The lowest energy per electron in the attractive Hubbard model on a chain with triangles, four-rings, pentagons and four sites per cell

Spin-½ electrons move on an infinite one-dimensional lattice with sites A, B, C and D in each cell. Each cell's bonds, with the far end's cell offset in brackets, are of five types:
  α: A–D, B–A(1)
  β: B–C, C–D
  γ: B–D
  δ: C–C(1)
  ζ: D–B(1)
Coordination numbers are 2 for A, and 4 for B, C and D.

  H = −Σ_bonds t T_ij + Σ_sites U d_i,

with T_ij = Σ_σ (c†_iσ c_jσ + h.c.), n_i = n_i↑ + n_i↓ and d_i = n_i↑ n_i↓. Here t = 1 and U = −1. What is the least x = x_c for which H + xN ≥ 0 at every electron number N? Then −x_c is the infimum of the energy per electron.

Bounds are rounded outwards (lower ones down, upper ones up), and Lanczos's values of Δ up. Percentages come from the printed bounds.

A lower bound on x_c. A pair of energy Δ shows that x_c ≥ −Δ/2. At wave number k the one-electron levels solve ε⁴ + (2 cos k)ε³ − (6 + 2 cos k)ε² − (4 cos k)ε + 4 + 2 cos 2k + 2 cos 3k = 0. Apply c†_A↑ c†_A↓ + 3 c†_B↑ c†_B↓ + 4 c†_C↑ c†_C↓ + 3 c†_D↑ c†_D↓, summed over the cells R with phase exp(ikR) at k = 0, to the empty lattice. Lanczos's recursion from this state has the diagonal elements −1, −1, −14637/8842, ≈−0.71701, ≈−1.2501 and squared couplings 15.2, 8842/665, ≈9.4829, ≈9.1356. Numbers marked ≈ are rounded from exact fractions, which the later steps use. Two vectors give Δ = −1 − √(0 + 15.2) ≤ −4.8987, and further ones −6.5039, −7.0000 and −7.1714.
A larger basis has every configuration, up to translation, that H reaches in a few steps from a pair within one site. With 154 of them, the lowest Δ is about −7.366 at k = 0, −7.279 at π/6, −7.024 at π/3, −6.622 at π/2, −6.101 at 2π/3, −5.498 at 5π/6 and −5.117 at π. At k = 0 the proved bounds are:
steps | configurations | x_c is at least
1 | 18 | 2.5172
2 | 46 | 3.3628
3 | 74 | 3.5548
4 | 100 | 3.6241
6 | 154 | 3.6828
9 | 248 | 3.7085
12 | 344 | 3.7150
One electron at k = 0 has energy at most −3.7092, so x_c ≥ 3.7092, which is no better.

An upper bound. Spread the terms of one cell of H + xN over equivalent places in a cluster operator h, or in several (I, II, …). The whole is then a positive sum of symmetric copies of these, so if the empty state is lowest in each, it is an exact ground state. The table has the least x for which this was proved, with each type of term's total shared equally and with the shares optimized. In equal sharing, each of several clusters counts once for every symmetric copy that it has per cell. The equivalent sites are B ~ D. Sites are named by position, so B1 is site B of cell 1.
row | sites | bonds | equal weights | optimized | excess over 3.715 | seconds
(a) | B0 C0 D0; A0 D0 B1; C0 D0 C1 | 2β 1γ; 1α 1ζ; 1β 1δ | 5.920 | 3.873 | 4.3% | 0.2
(b) | A0 B0 C0 D0; C0 D0 B1 C1 | 1α 2β 1γ; 2β 1δ 1ζ | 4.921 | 3.839 | 3.3% | 0.1
(c) | B0 C0 D0 B1 C1; A0 B0 C0 D0 A1 | 3β 1γ 1δ 1ζ; 2α 2β 1γ | 4.112 | 3.815 | 2.7% | 0.4
(d) | A0 B0 C0 D0 B1; C0 B1 C1 D1 C2 | 1α 2β 1γ 1ζ; 2β 1γ 2δ | 4.508 | 3.813 | 2.6% | 0.4
(e) | B0 C0 D0 A1 B1 C1 | 1α 3β 1γ 1δ 1ζ | 3.959 | 3.810 | 2.6% | 0.3
(f) | A0 B0 C0 D0 B1 C1 | 1α 3β 1γ 1δ 1ζ | 4.108 | 3.809 | 2.5% | 0.2
(g) | B0 C0 D0 A1 B1 C1 D1 | 2α 4β 2γ 1δ 1ζ | 3.839 | 3.797 | 2.2% | 0.7
(h) | C0 D0 B1 C1 D1 A2 C2 | 1α 3β 1γ 2δ 1ζ | 4.351 | 3.792 | 2.1% | 1

Row (a), with sites numbered from 1 as listed, has bonds β 12 23, γ 13 in I, α 12, ζ 23 in II and β 12, δ 13 in III. At x = 3.88, take
  h on I = −0.234(T_12 + T_23)/2 − T_13 − 1.038(d_1 + d_3)/2 + 0.174 d_2 + 2.524(n_1 + n_3)/2 + 0.107 n_2.
  h on II = −2 T_12 − T_23 − d_1 + 0.053 d_2 + 0.031 d_3 + 3.88 n_1 + 2.048 n_2 + 0.993 n_3.
  h on III = −1.766 T_12 − T_13 − 1.046 d_2 − 1.303 d_1 + 0.129 d_3 + 2.195 n_2 + 2.936 n_1 + 0.837 n_3.
With 1, 2, … electrons the lowest levels are all positive: about 0.002, 0.003, 0.28, 0.64, 2.66, 4.40 on I; 0.004, 0.009, 1.67, 3.30, 8.28, 12.93 on II; 0.10, 0.007, 1.18, 2.28, 6.30, 9.72 on III. So x_c ≤ 3.88. The table's 3.873 has a separate certificate, not shown, with less rounded coefficients.

Row (b) has bonds α 14, β 23 34, γ 24 in I and β 12 34, δ 14, ζ 23 in II. At x = 3.84, take
  h on I = −2 T_14 − 0.01 T_23 − 0.053 T_34 − T_24 − d_1 − 0.079 d_2 − 0.09 d_4 + 0.048 d_3 + 3.84 n_1 + 1.028 n_2 + 2.144 n_4 + 0.032 n_3.
  h on II = −1.937(T_12 + T_34)/2 − T_14 − T_23 − 1.831(d_2 + d_3)/2 − 1.048(d_1 + d_4)/2 + 4.508(n_2 + n_3)/2 + 3.808(n_1 + n_4)/2.
The levels are all positive: about 0.001, 0.002, 0.08, 0.18, 1.83, 3.40, 8.37, 12.97 on I; 0.09, 0.0005, 1.88, 3.41, 5.31, 6.89, 10.43, 13.75 on II. So x_c ≤ 3.84. The table's 3.839 has a separate certificate.

Row (e) has bonds α 14, β 12 23 56, γ 13, δ 26, ζ 35. At x = 3.81, take
  h = −2 T_14 − 0.991 T_12 − 1.268 T_23 + 0.259 T_56 − T_13 − T_26 − T_35 − d_4 − 0.859 d_1 − 1.157 d_3 + 0.016 d_5 − 0.972 d_2 − 0.028 d_6 + 3.81 n_4 + 3.327 n_1 + 3.662 n_3 + 0.631 n_5 + 3.077 n_2 + 0.733 n_6.
The levels are all positive: about 0.06, 0.0008, 0.18, 0.36, 1.55, 2.61, 5.36, 7.87, 12.30, 16.22, 21.56, 26.48. So x_c ≤ 3.81.

Row (h) is best, and equal weights reach only 3.839. Result: 3.715 ≤ x_c ≤ 3.792. So no larger complex can lie more than 0.077 per electron below the best of the trial states. The upper bound comes from row (h), by a separate certificate that is not shown.